A two-dimensional donor in a disc with a magnetic field: Temple and Lehmann bounds

In effective atomic units, H = ½(−i∇ + A)² − 2/r acts in the 2D continuum region r < 2, with ψ = 0 at r = 2. The vector potential A_φ = ½r describes a uniform field B = 1. States go as e^(imφ). Enclose E, the lowest level with m = −1. Levels are counted within that sector.

Bounds, including intermediate ones, are rounded outwards (lower ones down, upper ones up). Gaps and percentages come from the printed numbers.

If E < ρ ≤ E₂, the second level, then (H − E)(H − ρ) ≥ 0. That gives Temple's E ≥ ⟨H⟩ − variance/(ρ − ⟨H⟩) whenever ⟨H⟩ < ρ. Here ½(m/r + A_φ)² = 0.5/r² − 0.5 + 0.125r². The terms −0.5 + 0.125r² are at least −0.5. Removing the wall at r = 2 lowers every level, to the Coulomb level n = 1 + 3/2 = 5/2, so E₂ ≥ −2²/(2·2.5²) − 0.5 = −0.8200. A share 0.38 of the kinetic energy holds −2/r above its level n = 3/2, −(8/9)/0.38. The other 0.62 sees the empty cavity, whose second level exceeds 6.152, so E₂ ≥ 0.62·6.152 − (8/9)/0.38 − 0.5 ≥ 0.9750. The tangent 2/r ≤ (3/8)/r² + 8/3 turns the empty cavity's Bessel order 1 into 1/2. That function's second positive zero exceeds 6.283, so E₂ ≥ 6.283²/8 − 8/3 − 0.5 ≥ 1.767. Rounding down, take ρ = 1.7.

Put r = 2x and write the radial function as r f(x). On 0 < x < 1,
  Hf = [−x f″ − 3f′ − (8 + 4x − 4x³)f]/(8x).
The measure is x³ dx, and f needs f(1) = 0. The first three basis functions are
  f₁ = 1 − x,  Hf₁ = −(5/8)/x + 1/2 + ½x + ½x² − ½x³
  f₂ = x − x²,  Hf₂ = −(3/8)/x + ½x + ½x² + ½x³ − ½x⁴
  f₃ = x² − x³,  Hf₃ = −1 + (7/8)x + ½x² + ½x³ + ½x⁴ − ½x⁵
i, j | ⟨fᵢ, fⱼ⟩ | ⟨fᵢ, Hfⱼ⟩ | ⟨Hfᵢ, Hfⱼ⟩
1, 1 | 1/60 | −5/672 | 41/1152
1, 2 | 1/105 | −1/1440 | 17263/443520
2, 2 | 1/168 | 1/288 | 351/7040
1, 3 | 1/168 | 1/720 | 11827/295680
2, 3 | 1/252 | 27/6160 | 93053/1647360
3, 3 | 1/360 | 25/4928 | 5141/74880

Alone, f₁ has ⟨H⟩ = −25/56 ≈ −0.4464 and variance 1.936. Subtracting 1.936/2.146 ≈ 0.9021 gives E ≥ −1.349.
The 2×2 secular equation 432ε² − 1362ε − 1337 = 0 has roots −0.78579 and 3.9386 (rounded up), so E ≤ −0.78579. Lehmann's vector, which maximizes the Temple bound, is near
  f = 3f₁ − 2f₂ = 3 − 5x + 2x²,
  Hf = −(9/8)/x + 3/2 + ½x + ½x² − (5/2)x³ + x⁴,
with ⟨H⟩ = −451/600 ≈ −0.7517 and variance 0.3199. Subtracting 0.3199/2.452 ≈ 0.1305 gives E ≥ −0.883.
The 3×3 secular equation 23232ε³ − 332112ε² + 583318ε + 708551 = 0 has roots −0.81497, 3.1215 and 11.989 (rounded up), so E ≤ −0.81497. Lehmann's vector is near
  f = 11f₁ − 16f₂ + 7f₃ = 11 − 27x + 23x² − 7x³,
  Hf = −(7/8)/x − 3/2 + (29/8)x + x² − 10x³ + (23/2)x⁴ − (7/2)x⁵,
with ⟨H⟩ = −63493/78056 ≈ −0.813429 and variance 0.02142. Subtracting 0.02142/2.513 ≈ 0.008524 gives E ≥ −0.82196.

More polynomials close the gap, which is given relative to Δ = E₂ − E ≈ 3.91:
functions | Ritz upper | Temple with Ritz's vector | Lehmann lower | gap/Δ | seconds
1 | −0.44 | −1.35 | −1.35 | 0.23 | 0.002
2 | −0.785 | −0.974 | −0.883 | 0.025 | 0.003
3 | −0.8149 | −0.8244 | −0.8214 | 0.0017 | 0.004
4 | −0.81561 | −0.81581 | −0.81574 | 3.3e-5 | 0.004
6 | −0.81562122 | −0.81562161 | −0.81562144 | 5.6e-8 | 0.008

The lower bound that each floor gives, with three functions (the last is min Hψ/ψ for a polynomial with one node):
floor | ρ | Lehmann
free atom | −0.82 | no bound
shared kinetic energy | 0.975 | −0.82420
inverse-square tangent | 1.767 | −0.82115
local energy | 3.09 | −0.81734
At ρ = 1.7, raising the lower bound from −0.8214 to −0.81562144 closes 89% of the 3-function gap.

Local-energy bounds on the same level with ∂ψ/∂r = −σψ at r = 2:
σ | lower | upper
0 | −1.4118 | −1.4117
0.5 | −1.2631 | −1.2630
5 | −0.9406 | −0.9405
∞ (ψ = 0) | −0.8157 | −0.8156